Seven quantum particles joined as a network of 8 bonds: bounds from springs

Seven distinguishable particles of mass 1 move in the three-dimensional continuum at zero total momentum. They are bonded along 12, 14, 15, 24, 25, 27, 37, 56, and H = Σpᵢ²/2mᵢ + Σ_bonds v(r), with ħ = 1. Bound the ground-state energy E for v = −1/r and v = r⁴.

Bounds are rounded outwards (lower ones down, upper ones up), and the constants in their formulas in the safe direction. Percentages come from the printed numbers.

If the kinetic energy is at least Σap², with each p conjugate to its bond, then E is at least the sum of the lowest levels e(a) of ap² + v. The naive split divides each particle's 1/2m equally among its bonds. Any springs kr²/2 on the bonds give a split that wastes nothing: if their ground state has ⟨r²⟩ = (3/2)D on a bond, then a = kD²/2 and p = Σₗ⟨rₗ·r⟩pₗ/⟨r²⟩ (optimized Hall–Post). In the tables D, a and e are rounded down in turn, and sums count each bond of a row. For k = 1 the normal modes' z = ω² solve z⁶ − 16z⁵ + 98z⁴ − 288z³ + 415z² − 264z + 56 = 0, and are 0.416, 0.901, 2.40, 2.79, 4.31, 5.19, so Σω = ΣD ≈ 9.17.
bonds | naive a | D | a
12 | 1/6 + 1/8 = 7/24 | 0.97297 | 0.47333
14 | 1/6 + 1/4 = 5/12 | 1.10198 | 0.60717
15 | 1/6 + 1/6 = 1/3 | 1.06725 | 0.56951
24 | 1/8 + 1/4 = 3/8 | 1.07599 | 0.57887
25 | 1/8 + 1/6 = 7/24 | 1.03624 | 0.53689
27 | 1/8 + 1/4 = 3/8 | 1.23216 | 0.75910
37 | 1/2 + 1/4 = 3/4 | 1.35390 | 0.91652
56 | 1/6 + 1/2 = 2/3 | 1.32531 | 0.87822

For v = −1/r, scaling gives e(a) = −0.25/a. The best springs obey k ∝ 1/D^(3/2), solved by iteration (0.05 s) and rounded.
bond | naive e | e at k = 1 | tuned k | D | a | e
12 | −0.8572 | −0.5282 | 1 | 1.0358 | 0.5364 | −0.4661
14 | −0.6000 | −0.4118 | 0.77 | 1.2294 | 0.5818 | −0.4298
15 | −0.7500 | −0.4390 | 0.82 | 1.1812 | 0.5720 | −0.4371
24 | −0.6667 | −0.4319 | 0.8 | 1.2036 | 0.5794 | −0.4315
25 | −0.8572 | −0.4657 | 0.85 | 1.1542 | 0.5661 | −0.4417
27 | −0.6667 | −0.3294 | 0.39 | 1.9366 | 0.7313 | −0.3419
37 | −0.3334 | −0.2728 | 0.22 | 2.8337 | 0.8832 | −0.2831
56 | −0.3750 | −0.2847 | 0.29 | 2.3714 | 0.8154 | −0.3066
Summing over bonds gives E ≥ −5.1062 (naive), −3.1635 (k = 1) and −3.1378 (tuned k). Parabolas α + 0.0713 kr²/2 that touch v lie above it, so envelope theory gives Σα + (3/2)Σω ≤ −4.1825 + 10.4425 × √0.0713, and E ≤ −1.3941. A Gaussian with variances sD has ⟨H⟩ ≤ 2.6107/s − 5.2730/√s, so E ≤ −2.6625 at s = 0.98. Write it as exp(−ρ²/4s). Any function of this hyperradius ρ sees at most −0.58016∇² − 21.423/ρ in 18 dimensions, the operator that reproduces those terms, so E ≤ −2.7372.
Thus −3.1378 ≤ E ≤ −2.7372. Relative to the best upper bound, the three splits fall short by 87%, 16% and 15%, and the envelope misses by 49%. Tuning the springs closes 6% of the gap left at k = 1.

For v = r⁴, scaling gives e(a) ≥ 3.79967 a^(2/3). The best springs obey k ∝ D, solved by iteration (0.06 s) and rounded.
bond | naive e | e at k = 1 | tuned k | D | a | e
12 | 1.671 | 2.30774 | 0.79 | 1.06987 | 0.45212 | 2.23828
14 | 2.119 | 2.72449 | 0.88 | 1.18601 | 0.61891 | 2.75950
15 | 1.826 | 2.61063 | 0.85 | 1.16027 | 0.57214 | 2.61866
24 | 1.975 | 2.63916 | 0.86 | 1.16183 | 0.58043 | 2.64390
25 | 1.671 | 2.50997 | 0.83 | 1.12926 | 0.52921 | 2.48598
27 | 1.975 | 3.16187 | 0.94 | 1.27557 | 0.76472 | 3.17746
37 | 3.136 | 3.58514 | 1 | 1.35640 | 0.91991 | 3.59398
56 | 2.899 | 3.48456 | 0.99 | 1.33891 | 0.88737 | 3.50872
Summing over bonds gives E ≥ 17.272 (naive), 23.02356 (k = 1) and 23.02648 (tuned k). Parabolas α + 4.04 kr²/2 that touch v lie below it, so envelope theory gives Σα + (3/2)Σω ≥ −6.543 + 13.038 × √4.04, and E ≥ 19.663. A Gaussian with variances sD has ⟨H⟩ ≤ 3.2598/s + 176.74 s², so E ≤ 23.318 at s = 0.21. Functions of its hyperradius see at most −0.72440∇² + 0.49095 ρ⁴ in 18 dimensions, so E ≤ 23.241.
Thus 23.02648 ≤ E ≤ 23.241. Relative to the best upper bound, the three splits fall short by 26%, 0.94% and 0.92%, and the envelope misses by 15%. Tuning the springs closes 1% of the gap left at k = 1.